Two-mode Dicke model of 5 + 4 qubits with a diamagnetic term

Qubits with Pauli matrices X, Y, Z form groups of N = 5 and 4, and Σₛ sums over group s. They couple to two untruncated modes through q = a + a†, q′ = b + b† and yₛ = ΣₛXᵢ/√Nₛ. In units of a's quantum,
H = a†a + 2.25b†b + 0.75Σ₁Zᵢ + 2Σ₂Zᵢ + 0.1q² + 0.2qy₁ + 0.25qy₂ − 0.2q′y₁ + 0.25q′y₂.
Enclose the ground energy E over all spin sectors, and ⟨q²⟩.

Bounds and percentage ranges are rounded outwards (lower ends down, upper ends up), and product states' energies are rounded up. Gaps and percentage errors come from the printed numbers.

With |A|² = A†A, a†a = |a − a†|²/4 + q²/4 − 1/2, so the commuting coordinates x = (q, q′, y₁, y₂) have the potential xᵀKx/4, with K = [1.4, 0, 0.4, 0.5; 0, 2.25, −0.4, 0.5; 0.4, −0.4, 0, 0; 0.5, 0.5, 0, 0]. The qubits' splittings are Δ = 1.5, 4. If each group were an oscillator (Holstein–Primakoff), the squared frequencies would be the eigenvalues of diag(1, 2.25, 1.5, 4)(K + diag(0, 0, 1.5, 4)), so z⁴ − 24.7125z³ + 156.998125z² − 332.020875z + 207.295875 = 0 and z ≈ 1.11, 2.27, 5.07, 16.3. The unrounded roots estimate E as (Σ√z − 8.75)/2 − 11.75 ≈ −11.703280. A product state with ⟨X⟩ = 0, 0, and each mode in its best Gaussian state, gives E ≤ −11.658392. Ritz's method on 14880 permutation-symmetric states about it gives E ≤ −11.703044, a gain of C ≈ 0.0447.

From below, subtract |A|²/4 for one operator A on each mode and each qubit, as if the ground state were a Gaussian in x.
For a: A = (a − a†) + 1.152q − 0.002q′ + 0.152y₁ + 0.097y₂. Its commutator leaves (1.152 − 1)/2 = 0.076.
For b: A = 1.5(b − b†) − 0.003q + 1.485q′ − 0.162y₁ + 0.121y₂. Its commutator leaves (2.2275 − 2.25)/2 = −0.01125.
For a qubit of group 1: A = −icY + 1.231(X − y₁/√5) + (0.185q − 0.132q′ + 1.21y₁ + 0.001y₂)/√5. Its own X has the weight 1.231 + (1.21 − 1.231)/5 = 1.2268, so c = 1.5/1.2268 ≈ 1.2226932 makes the commutator supply 0.75Z. In the sum over the group, Σ(X − y/√N)² = N − y² and its cross terms cancel, so the group costs 5(c² + 1.231²)/4 ≤ 3.762925.
For a qubit of group 2: A = −icY + 2.004(X − y₂/√4) + (0.194q + 0.161q′ + 0.002y₁ + 1.997y₂)/√4. Its own X has the weight 2.004 + (1.997 − 2.004)/4 = 2.00225, so c = 4/2.00225 ≈ 1.9977525, and the cost is 4(c² + 2.004²)/4 ≤ 8.007032.
Let W's rows be the linear forms in x that end each A. What is left of K is
K + diag(0, 0, 1.231², 2.004²) − WᵀW = [0.001026, −0.000055, 0.000172, 0.001016; −0.000055, 0.001426, 0.000272, −0.000876; 0.000172, 0.000272, 0.001909, −0.000346; 0.001016, −0.000876, −0.000346, 0.003956].
That is positive semidefinite, with the nonzero pivots 0.0010, 0.0014, 0.0018, 0.0024, so E ≥ 0.076 − 0.01125 − 3.762925 − 8.007032 = −11.705207.

With more digits, and with parts of W left out:
restriction | lower bound | gap/C | time
no x in the modes' A (adiabatic) | −13.376 | 37 | 20 ms
W diagonal | −12.325 | 14 | 20 ms
no q or q′ in the qubits' A | −11.780 | 1.7 | 20 ms
no y in the modes' A | −11.739 | 0.80 | 20 ms
no restriction | −11.703116 | 0.0016 | 20 ms
The oscillator estimate is too low by 0.36% to 0.53% of C.

Re-optimized squares give H + 0.01q² ≥ −11.694256 and H − 0.01q² ≥ −11.712121. Subtracting E ≤ −11.703044 and dividing shows 0.8788 ≤ ⟨q²⟩ ≤ 0.9077 in the ground state, where a's vacuum has 1.

With one thing changed, and C taken afresh in each row:
change | product state's energy (⟨X⟩ = 0) | oscillator estimate | E | gap/C
mode–qubit couplings × 0.25 | −11.6583920 | −11.6611133 | [−11.6611133, −11.6611125] | 2.9e-4
× 0.5 | −11.6583920 | −11.6693416 | [−11.6693328, −11.6693283] | 4.1e-4
× 0.75 | −11.658392 | −11.683277 | [−11.683229, −11.683207] | 8.9e-4
× 1.5 | −11.65839 | −11.76408 | [−11.76307, −11.76261] | 0.0044
× 2 | −11.6583 | −11.8613 | [−11.8568, −11.8547] | 0.011
each N × 4 | −46.908392 | −46.953280 | [−46.953240, −46.953220] | 4.5e-4
each N × 20 | −234.9083920 | −234.9532800 | [−234.9532729, −234.9532680] | 1.1e-4